A sum of squares for the XY model on a strip of three triangles

Each site has a spin ½ with Pauli matrices X, Y, Z, and a string is a product of these. Enclose the lowest eigenvalue E₀ of
  (a) H = X₁X₂ + 2X₁X₃ + 2X₂X₃ + X₂X₄ + 2X₃X₄ + 2X₃X₅ + X₄X₅ + 4Y₁Y₂ + Y₁Y₃ + Y₂Y₃ + Y₂Y₄ + Y₃Y₄ + Y₃Y₅ + 4Y₄Y₅
  (b) H = X₁X₂ − 3X₁X₃ − 2X₂X₃ − 3X₂X₄ − 2X₃X₄ − 3X₃X₅ + X₄X₅ − Y₁Y₂ − Y₁Y₃ + 2Y₂Y₃ − Y₂Y₄ + 2Y₃Y₄ − Y₃Y₅ − Y₄Y₅

Bounds are rounded outwards (lower ones down, upper ones up). Unless stated otherwise, percentages come from the rounded numbers as printed.

(a) Giving each term its own lowest eigenvalue, E₀ ≥ −24. The aim is to write the energy as a constant plus squares A†A, whose means cannot be negative. H is unchanged by the site permutation (1 5)(2 4). Average the ground state over the group that this generates, and write ≃ between operators that then have equal means. Then H ≃ 2X₁X₂ + 4X₁X₃ + 4X₂X₃ + X₂X₄ + 8Y₁Y₂ + 2Y₁Y₃ + 2Y₂Y₃ + Y₂Y₄. In A†A, two strings with real coefficients leave a cross term only if they commute, and a relative factor i reverses that. Take
  A₁ = 10 + X₂X₄ + 3X₃X₄ + 4X₃X₅ + X₄X₅ + 2Y₃Y₄ + Y₃Y₅ + 8Y₄Y₅
    A₁² = 196 + 20X₂X₄ + 68X₃X₄ + 86X₃X₅ + 44X₄X₅ + 56Y₃Y₄ + 52Y₃Y₅ + 164Y₄Y₅ + 6X₂X₃ + 8X₂X₃X₄X₅ + 2X₂X₅ + 2X₂Y₃X₄Y₅ − 12Z₃Z₄ − 8Z₃Z₅ − 16Z₄Z₅ ≃ 196 + 20X₂X₄ + 74X₂X₃ + 86X₁X₃ + 44X₁X₂ + 56Y₂Y₃ + 52Y₁Y₃ + 164Y₁Y₂ + 8X₁X₂X₃X₄ + 2X₁X₄ + 2Y₁X₂Y₃X₄ − 12Z₂Z₃ − 8Z₁Z₃ − 16Z₁Z₂
  A₂ = 5X₂X₃ + X₂X₄ − 3X₄X₅ − 2Y₂Y₄ + 6iY₁Z₂X₃
    A₂†A₂ = 75 + 10X₃X₄ − 30X₂X₃X₄X₅ + 60Y₁Y₂ − 6X₂X₅ + 4Z₂Z₄ + 12Y₁Y₂X₃X₄ + 24Y₁X₂X₃Y₄ ≃ 75 + 10X₂X₃ − 30X₁X₂X₃X₄ + 60Y₁Y₂ − 6X₁X₄ + 4Z₂Z₄ + 12Y₁Y₂X₃X₄ + 24Y₁X₂X₃Y₄
  A₃ = 4 + 6X₃X₄ − 3Y₃Y₄ + 3Y₄Y₅ + 4iY₂X₃Z₄ − 4iX₃Y₄Z₅ − iX₂Z₄Y₅
    A₃†A₃ = 103 + 48X₃X₄ − 24Y₃Y₄ + 24Y₄Y₅ + 36Z₃Z₄ + 48Y₂Y₄ + 48Z₄Z₅ − 12X₂X₃Y₄Y₅ − 18Y₃Y₅ + 24Z₃Z₅ − 6X₂Y₃X₄Y₅ − 24Y₂X₃X₄Y₅ + 24X₃X₅ + 6X₂X₄ + 8X₂X₃X₄X₅ ≃ 103 + 48X₂X₃ − 24Y₂Y₃ + 24Y₁Y₂ + 36Z₂Z₃ + 48Y₂Y₄ + 48Z₁Z₂ − 12Y₁Y₂X₃X₄ − 18Y₁Y₃ + 24Z₁Z₃ − 6Y₁X₂Y₃X₄ − 24Y₁X₂X₃Y₄ + 24X₁X₃ + 6X₂X₄ + 8X₁X₂X₃X₄
Let W = 3A₁² + A₂†A₂ + A₃†A₃, and compare it with the energy term by term:
operator | coefficient in W | in 72H
X₁X₂ | 3·44 = 132 | 144
X₁X₃ | 3·86 + 24 = 282 | 288
X₂X₃ | 3·74 + 10 + 48 = 280 | 288
X₂X₄ | 3·20 + 6 = 66 | 72
Y₁Y₂ | 3·164 + 60 + 24 = 576 | 576
Y₁Y₃ | 3·52 − 18 = 138 | 144
Y₂Y₃ | 3·56 − 24 = 144 | 144
Y₂Y₄ | 48 | 72
X₁X₂X₃X₄ | 3·8 − 30 + 8 = 2 | 0
X₁X₄ | 3·2 − 6 = 0 | 0
Y₁X₂Y₃X₄ | 3·2 − 6 = 0 | 0
Z₂Z₃ | 3·(−12) + 36 = 0 | 0
Z₁Z₃ | 3·(−8) + 24 = 0 | 0
Z₁Z₂ | 3·(−16) + 48 = 0 | 0
Z₂Z₄ | 4 | 0
Y₁Y₂X₃X₄ | 12 − 12 = 0 | 0
Y₁X₂X₃Y₄ | 24 − 24 = 0 | 0
1 | 3·196 + 75 + 103 = 766 | 0
So 72H ≃ W − 766 + 12X₁X₂ + 6X₁X₃ + 8X₂X₃ + 6X₂X₄ + 6Y₁Y₃ + 24Y₂Y₄ − 2X₁X₂X₃X₄ − 4Z₂Z₄. As ⟨W⟩ ≥ 0 and no string's mean exceeds 1 in size, E₀ ≥ (−766 − 12 − 6 − 8 − 6 − 6 − 24 − 2 − 4)/72 = −139/12 ≥ −11.5834.

For an upper bound, take these blocks side by side (unnormalized, with Z = 1 on ↑):
  (1 + 3i)|↑↑⟩ + 5|↑↓⟩ + (−4 + 2i)|↓↑⟩ + (1 + 3i)|↓↓⟩ on sites 1 and 2, with ⟨X₁⟩ = ⟨X₂⟩ = 14/65, ⟨Y₁⟩ = 58/65, ⟨Y₂⟩ = −58/65, ⟨X₁X₂⟩ = −4/13, ⟨Y₁Y₂⟩ = −12/13
  |↑⟩ − |↓⟩ on site 3, with ⟨X₃⟩ = −1, ⟨Y₃⟩ = 0
  (1 − 3i)|↑↑⟩ + (−4 − 2i)|↑↓⟩ + 5|↓↑⟩ + (1 − 3i)|↓↓⟩ on sites 4 and 5, with ⟨X₄⟩ = ⟨X₅⟩ = 14/65, ⟨Y₄⟩ = 58/65, ⟨Y₅⟩ = −58/65, ⟨X₄X₅⟩ = −4/13, ⟨Y₄Y₅⟩ = −12/13
A term's mean is the product of its parts' means in the blocks. This gives ⟨H⟩ = −4/13 + 2·(14/65)·(−1) + 2·(14/65)·(−1) + (14/65)·(14/65) + 2·(−1)·(14/65) + 2·(−1)·(14/65) − 4/13 + 4·(−12/13) + (−58/65)·(58/65) + 4·(−12/13) ≤ −10.4728.

Hence −11.5834 ≤ E₀ ≤ −10.4728, a gap of 11% of the trial energy's depth below the spectrum's mean (at 0). Numerically (uncertified) E₀ ≈ −10.7385, so the lower bound has 76% of the slack. Of the unrounded lower bound's slack in the ground state, in shares rounded to add up, the squares in turn hold 8%, 7%, 20%, and the leftover terms 65%.

(b) Term by term, E₀ ≥ −24. Average as before. Then H ≃ 2X₁X₂ − 6X₁X₃ − 4X₂X₃ − 3X₂X₄ − 2Y₁Y₂ − 2Y₁Y₃ + 4Y₂Y₃ − Y₂Y₄. Take
  A₁ = 6 − 3X₃X₄ − 3Y₂Y₄ − 2Y₃Y₅
    A₁² = 58 − 36X₃X₄ − 36Y₂Y₄ − 24Y₃Y₅ + 12Y₂Y₃Y₄Y₅ ≃ 58 − 36X₂X₃ − 36Y₂Y₄ − 24Y₁Y₃ + 12Y₁Y₂Y₃Y₄
  A₂ = 2 + 7Y₃Y₄ − 2Y₃Y₅ − 2Y₄Y₅ + 6iX₂Y₃Z₄ − iX₂Z₄Y₅
    A₂†A₂ = 98 + 36Y₃Y₄ − 48Y₃Y₅ − 36Y₄Y₅ − 88X₂X₄ + 38X₂Y₃X₄Y₅ ≃ 98 + 36Y₂Y₃ − 48Y₁Y₃ − 36Y₁Y₂ − 88X₂X₄ + 38Y₁X₂Y₃X₄
  A₃ = 3 + 6X₁X₂ − 9X₂X₃ + iY₁Z₂X₃ − 3iX₂Z₃Y₄ + iZ₃X₄Y₅
    A₃†A₃ = 137 + 36X₁X₂ − 54X₂X₃ − 108X₁X₃ − 18Y₁Y₂ + 54Y₃Y₄ − 18X₂Y₃X₄Y₅ − 6Y₁Y₂Y₃Y₄ ≃ 137 + 36X₁X₂ − 54X₂X₃ − 108X₁X₃ − 18Y₁Y₂ + 54Y₂Y₃ − 18Y₁X₂Y₃X₄ − 6Y₁Y₂Y₃Y₄
Let W = A₁² + A₂†A₂ + 2A₃†A₃:
operator | in W | in 36H
X₁X₂ | 2·36 = 72 | 72
X₁X₃ | 2·(−108) = −216 | −216
X₂X₃ | −36 + 2·(−54) = −144 | −144
X₂X₄ | −88 | −108
Y₁Y₂ | −36 + 2·(−18) = −72 | −72
Y₁Y₃ | −24 − 48 = −72 | −72
Y₂Y₃ | 36 + 2·54 = 144 | 144
Y₂Y₄ | −36 | −36
Y₁Y₂Y₃Y₄ | 12 + 2·(−6) = 0 | 0
Y₁X₂Y₃X₄ | 38 + 2·(−18) = 2 | 0
1 | 58 + 98 + 2·137 = 430 | 0
So 36H ≃ W − 430 − 20X₂X₄ − 2Y₁X₂Y₃X₄. Thus E₀ ≥ (−430 − 20 − 2)/36 = −113/9 ≥ −12.5556.

For an upper bound, take these blocks side by side:
  |↑⟩ + |↓⟩ on site 1, with ⟨X₁⟩ = 1, ⟨Y₁⟩ = 0
  2|↑↑↑⟩ + 3|↑↑↓⟩ + |↑↓↑⟩ + 3|↑↓↓⟩ + 3|↓↑↑⟩ + |↓↑↓⟩ + 3|↓↓↑⟩ + 2|↓↓↓⟩ on sites 2, 3 and 4, with ⟨X₂⟩ = ⟨X₄⟩ = ⟨X₂X₃⟩ = ⟨X₃X₄⟩ = 18/23, ⟨Y₂⟩ = ⟨Y₃⟩ = ⟨Y₄⟩ = 0, ⟨X₃⟩ = ⟨X₂X₄⟩ = 22/23, ⟨Y₂Y₃⟩ = ⟨Y₃Y₄⟩ = −6/23, ⟨Y₂Y₄⟩ = 14/23
  |↑⟩ + |↓⟩ on site 5, with ⟨X₅⟩ = 1, ⟨Y₅⟩ = 0
This gives ⟨H⟩ = 18/23 − 3·(22/23) − 2·(18/23) − 3·(22/23) − 2·(18/23) − 3·(22/23) + 18/23 + 2·(−6/23) − 14/23 + 2·(−6/23) = −272/23 ≤ −11.8260.

Hence −12.5556 ≤ E₀ ≤ −11.8260, a gap of 6.2% of the trial energy's depth below the spectrum's mean (at 0). Numerically E₀ ≈ −12.0218, so the lower bound has 73% of the slack. The squares hold 36%, 14%, 35%, and the leftover terms 15%.